The electric field gradient at O10 in 1,4-dinitrobenzene from energy bounds alone

1,4-Dinitrobenzene, C₆H₄N₂O₄, has the SMILES O=[N+]([O-])c1ccc([N+](=O)[O-])cc1, whose order numbers its heavy atoms. It is held planar, with these (y, z) in Å and their images under y → −y and z → −z: O1 (1.09, 3.41), N2 (0, 2.84), C4 (0, 1.37), C5 (1.22, 0.70). Hydrogens lie on the outer bisectors, with C–H = 1.09 Å. Ĥ is the Coulomb Hamiltonian of 8 of its 14 valence π electrons (78 electrons in all are frozen) in 9 orbitals: π₄² π₅² π₆² π₇² of Hartree–Fock (RHF) in 6-31G, and the 5 virtual π combinations closest to the STO-3G space. Its rounded integrals define a finite-basis problem, not the continuum one. Energies are in mEh, with totals counted from E(RHF) = −637.317 Eh. The Fock levels are π₄ −467, π₅ −467, π₆ −428 (32% each on C4 and C7), π₇ −404, π₈ 33 (12% each on N2 and N8), π₉ 94 (21% each on N2 and N8), π₁₀ 158, π₁₁ 202 (22% each on C4 and C7) and π₁₂ 387. Percentages are uncertified weights of orbitals on atoms and, below, of vectors in excitations i → a of the RHF determinant (only the largest are listed).

ψ is the lowest of 1368 ¹Ag states (in D₂h), and A is the electric field gradient at O10, Σq(3x² − r²)/r⁵ over all other charges q, about that nucleus, averaged over its D₂h images (in a.u.). Operators are projected on these states. Enclose ⟨A⟩ in ψ from the concavity of the lowest energy of Ĥ + λA, using a sharp floor under the second level and these trial states, found anew at each λ in fixed orbitals: configuration interaction truncated by excitation rank. Bounds are rounded outwards. Widths are taken from the printed bounds; other table entries, intermediate steps and diagnostics use unrounded values.

As exceptions, the worked example's bounds on ⟨A⟩, its δ, each λ* and ratios quoted in the text come from the printed numbers. The Ritz bound U is rounded up, and Temple's L down.

Shell by shell, RHF gives 3.8639 (nuclei and frozen electrons) − 2×0.8116 (π₄) − 2×0.8225 (π₅) − 2×0.0782 (π₆) − 2×0.0102 (π₇) ≈ 0.419. A's spectrum lies between A₋ = −2.42 and A₊ = 3.9. With ψ as a trial state, the lowest ¹Ag level of Ĥ + λ(A − 0.42) obeys E₀(λ) ≤ E₀(0) + λ(⟨A⟩ − 0.42). So ⟨A⟩ is enclosed by a Ritz bound U ≥ E₀(0) and Temple's L = E − σ²/(β − E) ≤ E₀(±λ), where E and σ are a trial state's mean energy and spread. β is the second level (at λ = 0, 19% π₄ π₅ → π₈ π₉) rounded down, and is proved by an untimed Cholesky factorization after lifting the lowest state. λ is in mEh per a.u.

CISDT (273 functions) has U = −104.8. At λ = 200, L = −108.27 − 104.16²/(146 + 108.27) ≈ −151.0, so ⟨A⟩ ≥ 0.42 + (−151.0 + 104.8)/200 ≈ 0.18. At λ = −500, L = −166.99 − 133.62²/(−57 + 166.99) ≈ −329.4, so ⟨A⟩ ≤ 0.42 + (−104.8 + 329.4)/500 ≈ 0.87.
λ | E | σ | β | L | ⟨A⟩
−2000 | −2928.3 | 521 | −3267 | none | –
−1000 | −747.5 | 158 | −703 | −1306.4 | ≤ 1.63
−500 | −167.0 | 134 | −57 | −329.4 | ≤ 0.87
−200 | −122.7 | 126 | 86 | −198.5 | ≤ 0.89
−100 | −112.1 | 122 | 118 | −177.2 | ≤ 1.15
0 | −104.8 | 118 | 147 | −160.3 | –
50 | −102.9 | 115 | 161 | −153.5 | ≥ −0.56
100 | −102.5 | 112 | 175 | −148.1 | ≥ −0.02
200 | −108.3 | 104 | 146 | −151.0 | ≥ 0.18
500 | −221.0 | 72.5 | −40 | −250.1 | ≥ 0.12
1000 | −858.2 | 152 | −762 | −1097.4 | ≥ −0.58

Summed over excited states, the uncertified curvature −E₀″(0) is χ = 2×0.170²/352 (34% π₆ → π₉) + 2×0.209²/366 (43% π₆ → π₉) + 2×0.108²/483 (40% π₆ → π₁₂) + … ≈ 0.000472. If the uncertainty δ = U − L(0) = 55.5 and χ stayed constant, ±λ would give a width of 2δ/λ + χλ, which is least, 0.46, at λ* = √(111.0/0.000472) ≈ 480. At the two best λ, though, E − L is 43 and 160. Of the actual 0.69, rounding aside, about 69% comes from the errors of L, 20% from curvature and the rest from the error of U. Upper bounds E cannot replace L: doing so at λ = ±20 would claim [0.4672, 0.4770], and miss the true 0.4838.

For each trial space, trying round λ in a range set by λ*, the excitation gap and A's spread, and with the width in units of 0.0651, the distance from RHF's 0.4187 to the uncertified true 0.4838:
trial | dimension | ms each | δ | λ* | best λ tried | lower | upper | width
RHF | 1 | <0.1 | 560 | 1500 | ±200 | A₋ | A₊ | 97
CISD | 69 | 0.5 | 60 | 500 | ±200 | 0.11 | 0.95 | 13
CISDT | 273 | 3 | 56 | 480 | 200, −500 | 0.18 | 0.87 | 11
CISDTQ | 721 | 30 | 4.3 | 130 | 100, −200 | 0.42 | 0.56 | 2.2
CISDTQ5 | 1112 | 130 | 3.0 | 110 | ±100 | 0.43 | 0.55 | 1.8
CISDTQ56 | 1325 | 210 | 0.095 | 20 | ±20 | 0.474 | 0.494 | 0.31

From CISDT to CISDTQ56, δ shrinks 590-fold and the width 34-fold. The RHF value, 0.4187, is first excluded by CISDTQ, and CISDTQ56 proves that correlation in this space raises ⟨A⟩ by 0.055 to 0.076 a.u. ⟨A⟩ is positive, as CISD is the first to prove. Of the uncertified shift, 0.0651, changes of occupation (chiefly π₄ −0.111, π₅ −0.112, π₇ −0.057, π₈ +0.116 and π₉ +0.110) supply 0.0439. The other 0.0212 is off-diagonal, A_pq times the density matrix, with its largest terms from π₆–π₉ (2×0.235×0.0802 ≈ 0.038) and π₈–π₁₁ (2×0.332×(−0.0227) ≈ −0.015).